Fermions at fillings 3/8, 4/9 and 2/3 of the lowest Landau level, with V₁ = 1, V₃ = 1 and V₇ = 0.5

Spin-polarized fermions on the infinite plane are confined to the lowest Landau level, with ν particles per flux quantum. A pair with relative angular momentum m costs Vₘ, with V₁ = 1, V₃ = 1 and V₇ = 0.5, and all others zero. We bound e, the least energy per particle, in this projected model.

Bounds are rounded outwards: lower ones down, and upper ones (the trial states' energies) up. Gaps and percentages come from the printed numbers.

The guiding centres Rⱼ have a structure factor s = ⟨|Σⱼ exp(ik·Rⱼ)|²⟩/N ≥ 0, averaged over angles and without the mean density's peak. Write x = k² and [f] = ∫s f exp(−x/2) dx. A particle has on average aₘ = 2ν − 2(−1)ᵐ + [Lₘ] ≥ 0 partners of relative angular momentum m, with Laguerre's Lₘ(x). The statistics make aₘ = 0 for even m. Pairs of holes can't be negative in number either, so aₘ ≥ 8 − 4/ν for odd m. With U = L₁ + L₃ + 0.5L₇ = 5/2 − (15/2)x + (27/4)x² − (37/12)x³ + (35/48)x⁴ − (7/80)x⁵ + (7/1440)x⁶ − (1/10080)x⁷, e = ½ΣVₘaₘ = 2.5ν + 2.5 + [U]/2. Since s ≥ 0, any W ≤ U has [W] ≤ [U]. A certificate is a W whose moment the constraints bound from below. Interval arithmetic proves each inequality for all x > 0.

Those are the pair constraints. For three-fermion operators O, ⟨O†O + OO†⟩ ≥ 0 gives matrix conditions on the same unknowns. T2 is for a pair with odd m and a hole with angular momentum j about it, up to some m + j. Its diagonal is aₘ/4 + [ψ] ≥ 1, where ψ = 2(i!/(i + l)!) xˡ Lᵢ⁽ˡ⁾(x)² exp(−x/2), i = min(m, j) and l = |m − j|. T1 is for three particles, up to some total angular momentum, and starts with 3a₁ + a₃ ≥ 16 − 16/(3ν).

ν = 3/8. Use T2 for m = 1 and j = 2, with ψ = x(2 − x)² exp(−x/2). The optimum with pair constraints alone violates it, with a₁/4 + [ψ] = 0.890.
W = −1.937L₀ + 0.26325L₁ − 1.031L₂ + 0.449L₃ − 0.158L₄ + 0.027L₆ + 0.517L₇ + 0.005L₈ − 0.001L₁₀ + 1.053ψ = −1.86575 − 2.72725x + 10.725x²/2 − 18.612x³/6 + 18.482x⁴/24 − 11.047x⁵/120 + 3.576x⁶/720 − 0.437x⁷/5040 − 0.04x⁸/40320 + 0.01x⁹/362880 − 0.001x¹⁰/3628800 + 1.053ψ ≤ U

x | 0.5 | 1 | 1.9 | 4.3 | 7 | 9.9 | 15
U | 0.095 | −0.687 | −0.975 | −1.402 | −6.513 | −66.78 | −108
W | −1.309 | −1.011 | −0.976 | −1.402 | −6.638 | −66.81 | −109

So [W] = −7.5955 + 3.7315ν + 0.449a₃ + 0.517a₇ + 1.053(a₁/4 + [ψ] − 1), and e ≥ 55/16 − 3.09809375 = 0.33940625.

ν = 4/9. Use T2 for m = 1 and j = 2, with ψ = x(2 − x)² exp(−x/2). The optimum with pair constraints alone violates it, with a₁/4 + [ψ] = 0.915.
W = −0.01L₀ + 0.997L₁ − 0.006L₂ + 0.997L₃ − 0.002L₄ − 0.001L₆ + 0.5L₇ − 0.001L₈ − 0.001L₁₀ + 0.004ψ = 2.473 − 7.444x + 13.385x²/2 − 18.293x³/6 + 17.203x⁴/24 − 10.186x⁵/120 + 3.261x⁶/720 − 0.372x⁷/5040 − 0.046x⁸/40320 + 0.01x⁹/362880 − 0.001x¹⁰/3628800 + 0.004ψ ≤ U

x | 0.5 | 1 | 1.5 | 2 | 3 | 4 | 8.5 | 15
U | 0.095 | −0.687 | −0.888 | −1.002 | −1.373 | −1.481 | −27.91 | −108
W | 0.089 | −0.689 | −0.890 | −1.003 | −1.375 | −1.487 | −27.92 | −108

So [W] = −26533/4500 + 0.665a₃ + 0.5a₇ + 0.004(a₁/4 + [ψ] − 1) + 0.332(3a₁ + a₃ − 4), and e ≥ 65/18 − 26533/9000 = 0.663.

ν = 2/3. Use T2 for m = 1 and j = 2, with ψ = x(2 − x)² exp(−x/2). The optimum with pair constraints alone violates it, with a₁/4 + [ψ] = 0.943.
W = −1.93L₀ + 0.2525L₁ − 1.03L₂ + 0.46L₃ − 0.17L₄ + 0.02L₆ + 0.51L₇ + 1.01ψ = −1.8875 − 2.5825x + 10.34x²/2 − 18.03x³/6 + 17.98x⁴/24 − 10.83x⁵/120 + 3.59x⁶/720 − 0.51x⁷/5040 + 1.01ψ ≤ U

x | 0.5 | 1 | 1.9 | 3.9 | 7 | 9.9 | 15
U | 0.095 | −0.687 | −0.975 | −1.497 | −6.513 | −66.78 | −108
W | −1.333 | −1.029 | −0.980 | −1.510 | −6.819 | −67.13 | −119

So [W] = −1919/600 + 0.46(a₃ − 2) + 0.51(a₇ − 2) + 1.01(a₁/4 + [ψ] − 1), and e ≥ 25/6 − 1919/1200 = 2.5675.

Upper bounds come from Hartree–Fock states. Uniform occupation gives 2νΣVₘ, and each density wave adds its direct energy less its exchange. Laughlin's 1/p state has aₘ = 0 for m < p, so its energy is at most the largest that the constraints then allow.

State | ν = 3/8 | ν = 4/9 | ν = 2/3
uniform occupation | 1.88 | 2.23 | 3.334
stripes | 1.45 (period 5.8) | 1.80 (period 5.8) | 3.117 (period 6)
triangular Wigner crystal | 1.47 | 1.89 | 3.107 (of holes)
triangular crystal of 2-particle bubbles | 1.36 | 1.81 | 3.057 (of holes)
triangular crystal of 3-particle bubbles | 1.47 | 1.83 | 3.145 (of holes)
triangular crystal of 4-particle bubbles | 1.61 | 1.88 | 3.242 (of holes)
domains of Laughlin's 1/3 and 2/3 | 2.63 | 3.00 | 3.664

Optimized lower bounds follow, first from the pair constraints up to a given m, and last with one group of them left out.

Constraints | ν = 3/8 | ν = 4/9 | ν = 2/3 | Time
m ≤ 7 | 0.16 | 0.45 | 2.499 | 0.04 s
m ≤ 11 | 0.22 | 0.53 | 2.526 | 0.05 s
m ≤ 15 | 0.28 | 0.60 | 2.552 | 0.07 s
m ≤ 19 | 0.29 | 0.60 | 2.554 | 0.09 s
pairs and T1 to 15 | 0.38 | 0.96 | 2.554 | 0.2 s
pairs and T2 to 4 | 0.34 | 0.64 | 2.581 | 0.1 s
pairs and T2 to 10 | 0.51 | 1.00 | 2.652 | 0.5 s
pairs and T1 to 15 and T2 to 16 | 0.58 | 1.09 | 2.679 | 1.2 s
m ≤ 19 without aₘ ≥ 0 | −0.25 | 0.34 | 2.554 | –
m ≤ 19 without hole pairs | – | – | 2.204 | –

With gaps relative to the best trial energy:
At ν = 3/8, 0.58 ≤ e ≤ 1.36 (57%); T1 and T2 close 27% of the gap that pairs leave.
At ν = 4/9, 1.09 ≤ e ≤ 1.80 (39%); T1 and T2 close 41% of the gap that pairs leave.
At ν = 2/3, 2.679 ≤ e ≤ 3.057 (12%); T1 and T2 close 25% of the gap that pairs leave.

The first amplitudes at the relaxations' optima are uncertified, and 0 means under 0.0005.

m | 1 | 3 | 5 | 7
ν = 3/8: aₘ with pair constraints | 0.58 | 0 | 4.98 | 0
with T1 and T2 | 1.11 | 0 | 3.14 | 0.14
in the best trial state | 1.10 | 0.66 | 1.50 | 1.89
ν = 4/9: aₘ with pair constraints | 1.22 | 0 | 4.79 | 0
with T1 and T2 | 1.42 | 0.36 | 3.23 | 0.81
in the best trial state | 1.58 | 1.03 | 1.49 | 1.96
ν = 2/3: aₘ with pair constraints | 2.11 | 2.00 | 4.52 | 2.00
with T1 and T2 | 2.36 | 2.00 | 3.62 | 2.00
in the best trial state | 2.52 | 2.19 | 2.54 | 2.81